The spin of four strongly repelling electrons on the Petersen graph

The 10 sites have one orbital each, and the 15 bonds are 1–2–3–4–5, 1–5, 1–6, 2–7, 3–8, 4–9, 5–10, 6–8, 6–9, 7–9, 7–10 and 8–10. The Hamiltonian is H = −t Σ hᵢⱼ + U Σ nᵢ↑nᵢ↓, where hᵢⱼ = Σσ (c†ᵢσ cⱼσ + h.c.) hops along a bond. Here t = 1, so energies are in units of t.

This finite Hubbard model holds four electrons, and E(S) is its lowest energy with total spin S. Which spin does the ground state have at large U, and from which U on can that be proved?

Each U that suffices for the proof is rounded up, as are bounds marked ≤. Ratios come from the printed numbers.

The one-electron levels are −3, −1 (five times) and 2 (four times). The fully polarized state fills the lowest four, for an energy of −6.0000 at any U. Let T be the hopping, P project on states with no doubly occupied site, and Q = 1 − P. At U = ∞ only PTP is left.

S | multiplets in P | in Q | lowest of T | lowest of PTP
0 | 420 | 405 | −8.0000 | −6.7057
1 | 630 | 360 | −8.0000 | −6.7932
2 | 210 | 0 | −6.0000 | −6.0000

The triplet wins at U = ∞, and since that state feels no repulsion, its energy E* ≈ −6.7932 is an upper bound at every U. For another spin, let γ be the height of PTP above E*, and κ the depth of T below E*, so that Q(H − E*)Q ≥ U − κ. With B = QTP, the Schur complement shows that this spin lies above E* once U > κ + ‖B(PTP − E*)⁻¹B†‖, and more crudely once U > κ + ‖B‖²/γ. For S = 0 the crude value is about 1.2068 + 21.85/0.0875. Keeping all of QHQ gives the exact U at which the spin passes E*. Each value is rounded up and verified (0.4 s in all), and covers every larger U. S = 2 has no states in Q, and stays above E*.

S | κ | γ | ‖B‖² | U that suffices: crude | with the resolvent | with all of QHQ
0 | 1.2068 | 0.0875 | 21.85 | 251 | 54.4 | 49

So the ground state is a triplet for every U ≥ 49. The crude test asks for 5.1 times that, and the resolvent for 1.11 times. The triplet's own energy is lower at finite U, and an upper bound found at one U holds for all smaller U. Using it in place of E* extends the proof a step at a time.

from U | E(1) ≤ | first other spin to reach it | proved down to U
49 | −6.8599 | 0 | 26.7
26.7 | −6.9119 | 0 | 19.3
19.3 | −6.9532 | 0 | 15.6
15.6 | −6.9869 | 0 | 13.4
13.4 | −7.0145 | 0 | 12
12 | −7.0364 | 0 | 11
11 | −7.0550 | 0 | 10.2
10.2 | −7.0719 | 0 | 9.57

Together these prove S = 1 for all U ≥ 9.57, where we stop. Uncertified values of E(S) − E*, for the spins that depend on U, are:

U | S = 0 | S = 1
1 | −0.958 | −0.953
2 | −0.783 | −0.773
5 | −0.481 | −0.476
10 | −0.266 | −0.283
20 | −0.112 | −0.155
50 | 0.002 | −0.065
100 | 0.044 | −0.033

Other electron numbers N < 10 go the same way, where no spin has over 2600 multiplets. Each other spin listed has no states in Q, and so stays above E* at every U.

N | E* | other S | κ | γ
2 | −5.4641 (S = 0) | 1 | −1.4641 | 1.4641
3 | −6.0931 (S = 1/2) | 3/2 | −1.0931 | 1.0931